Local energies of the spin-1 Ising bond-alternating chain with a field along x

Each cell n ∈ ℤ has spins aₙ and bₙ of length 1 (ħ = 1), and

H = Σₙ [−aᶻₙbᶻₙ − 2 bᶻₙaᶻₙ₊₁ − aˣₙ − bˣₙ].

Bound the ground-state energy per cell, e, by Barta's inequality with Jastrow functions.

Bounds are rounded outwards (lower ones down, upper ones and ⟨H⟩ up), but a fraction's decimal after ≈ is rounded to the nearest. Gaps come from the printed bounds.

No off-diagonal element in the z basis is positive. The ground state is then nonnegative, so for any ψ > 0, e is an average of the local energy Hψ/ψ per cell over configurations, and at least its minimum. For spins of length s and z component m, put ψ = φ Π √binomial(2s, s + m). A step from m to m ± 1 then contributes s ∓ m in place of a square root. A pattern lists the sites in the order a₁, b₁, a₂, … and repeats. In patterns, +, 0 and − are m = 1, 0 and −1.

For φ = 1 the local energy is −5 on ++, −2 on +0, 1 on +−, −3.5 on +++0 and −3 on +00+, and a search of all patterns finds nothing lower than −5.

For φ = Πₙ u^((aᶻₙ)² + (bᶻₙ)²), lowering aᶻₙ multiplies φ by u^(−2aᶻₙ + 1); lowering bᶻₙ, by u^(−2bᶻₙ + 1) (with the values before the move).

pattern | local energy | at u = 2
++ | −3 − 2u⁻¹ | −4.0000
+0 | −u⁻¹ − u | −2.5000
+− | 3 − 2u⁻¹ | 2.0000
00 | −2u | −4.0000
+00+ | −1 − u⁻¹ − u | −3.5000

Each piece of the local energy depends on at most two consecutive spins, so a configuration is a path through overlapping words, and the lowest is a cycle. The table shows a few, including the lowest from a search of them all, the pattern ++, so e ≥ −4.

For φ = Πₙ u^((aᶻₙ)² + (bᶻₙ)²) v^(aᶻₙbᶻₙ + bᶻₙaᶻₙ₊₁), lowering aᶻₙ multiplies φ by u^(−2aᶻₙ + 1) v^(−bᶻₙ₋₁ − bᶻₙ); lowering bᶻₙ, by u^(−2bᶻₙ + 1) v^(−aᶻₙ − aᶻₙ₊₁).

pattern | local energy | at u = 5/3, v = 5/3
++ | −3 − 2u⁻¹v⁻² | −3.4320
+0 | −u⁻¹ − 0.5(uv⁻² + uv²) | −3.2148
+− | 3 − 2u⁻¹v² | −0.3333
00 | −2u | −3.3333
+++0 | −1.5 − 0.5u⁻¹v⁻² − u⁻¹v⁻¹ − 0.25(uv⁻² + uv²) | −3.2754

With words of three spins, the search finds no cycle below the pattern ++, so e ≥ −3.432.

For φ = Πₙ u^((aᶻₙ)² + (bᶻₙ)²) v^(aᶻₙbᶻₙ + bᶻₙaᶻₙ₊₁) w^(aᶻₙaᶻₙ₊₁ + bᶻₙbᶻₙ₊₁), lowering aᶻₙ multiplies φ by u^(−2aᶻₙ + 1) v^(−bᶻₙ₋₁ − bᶻₙ) w^(−aᶻₙ₋₁ − aᶻₙ₊₁); lowering bᶻₙ, by u^(−2bᶻₙ + 1) v^(−aᶻₙ − aᶻₙ₊₁) w^(−bᶻₙ₋₁ − bᶻₙ₊₁).

pattern | local energy | at u = 7/5, v = 5/3, w = 7/6
++ | −3 − 2u⁻¹v⁻²w⁻² | −3.3778
+0 | −u⁻¹w⁻² − 0.5(uv⁻² + uv²) | −2.7212
+− | 3 − 2u⁻¹v²w⁻² | 0.0845
00 | −2u | −2.8000
+++0 | −1.5 − 0.5u⁻¹v⁻² − u⁻¹v⁻¹w⁻² − 0.25(uv⁻²w⁻² + uv²w²) | −3.3593
++0++0 | −1 − (4/3)u⁻¹v⁻¹w⁻¹ − (1/3)(uv⁻²w⁻² + uv²w²) | −3.3776

With words of five spins, the search finds no cycle below the pattern ++, so e ≥ −5793/1715 ≈ −3.3778.

A matrix-product state of bond dimension 8 gives e ≤ −3.3371. Each row below optimizes one factor for every product of z components of its type and of even degree. Distances count places in the order above. The factors printed above were simplified, so a row of the same type can do better. A gap is the distance to −3.3371 as a fraction of |e| ≈ 3.3371.

products | factors | e ≥ | gap | some lowest patterns | ⟨H⟩ in ψ | time
one site | 2 | −4 | 20% | ++, 00 | −1.59999 | 0.01 s
pairs, distance ≤ 1 | 4 | −3.397 | 1.8% | ++, +0, 0+ | −2.934 | 0.01 s
pairs, distance ≤ 2 | 6 | −3.3778 | 1.2% | ++, −−, 0−−0 | −3.125 | 0.02 s
pairs, distance ≤ 3 | 8 | −3.372 | 1.0% | ++, −−, +++0 | −3.194 | 0.05 s
pairs, distance ≤ 4 | 10 | −3.369 | 0.96% | ++, −−, +++00+ | not computed | 0.2 s
degree ≤ 4, distance ≤ 1 | 6 | −3.381 | 1.3% | ++, +0, +− | −3.059 | 0.01 s
degree ≤ 4, distance ≤ 2 | 16 | −3.3447 | 0.23% | ++, 00, −− | −3.232 | 0.06 s

So local energies and that state give −3.3447 ≤ e ≤ −3.3371. The lower bound comes from the optimized factors of the row “degree ≤ 4, distance ≤ 2”, by a separate certificate that is not printed. For comparison, locally translation-invariant density matrices on four spins give e ≥ −3.3383 (0.06 s), a gap of 0.0012, which is 6.3 times narrower than the 0.0076 of local energies. Altogether, with those density matrices, −3.3383 ≤ e ≤ −3.3371.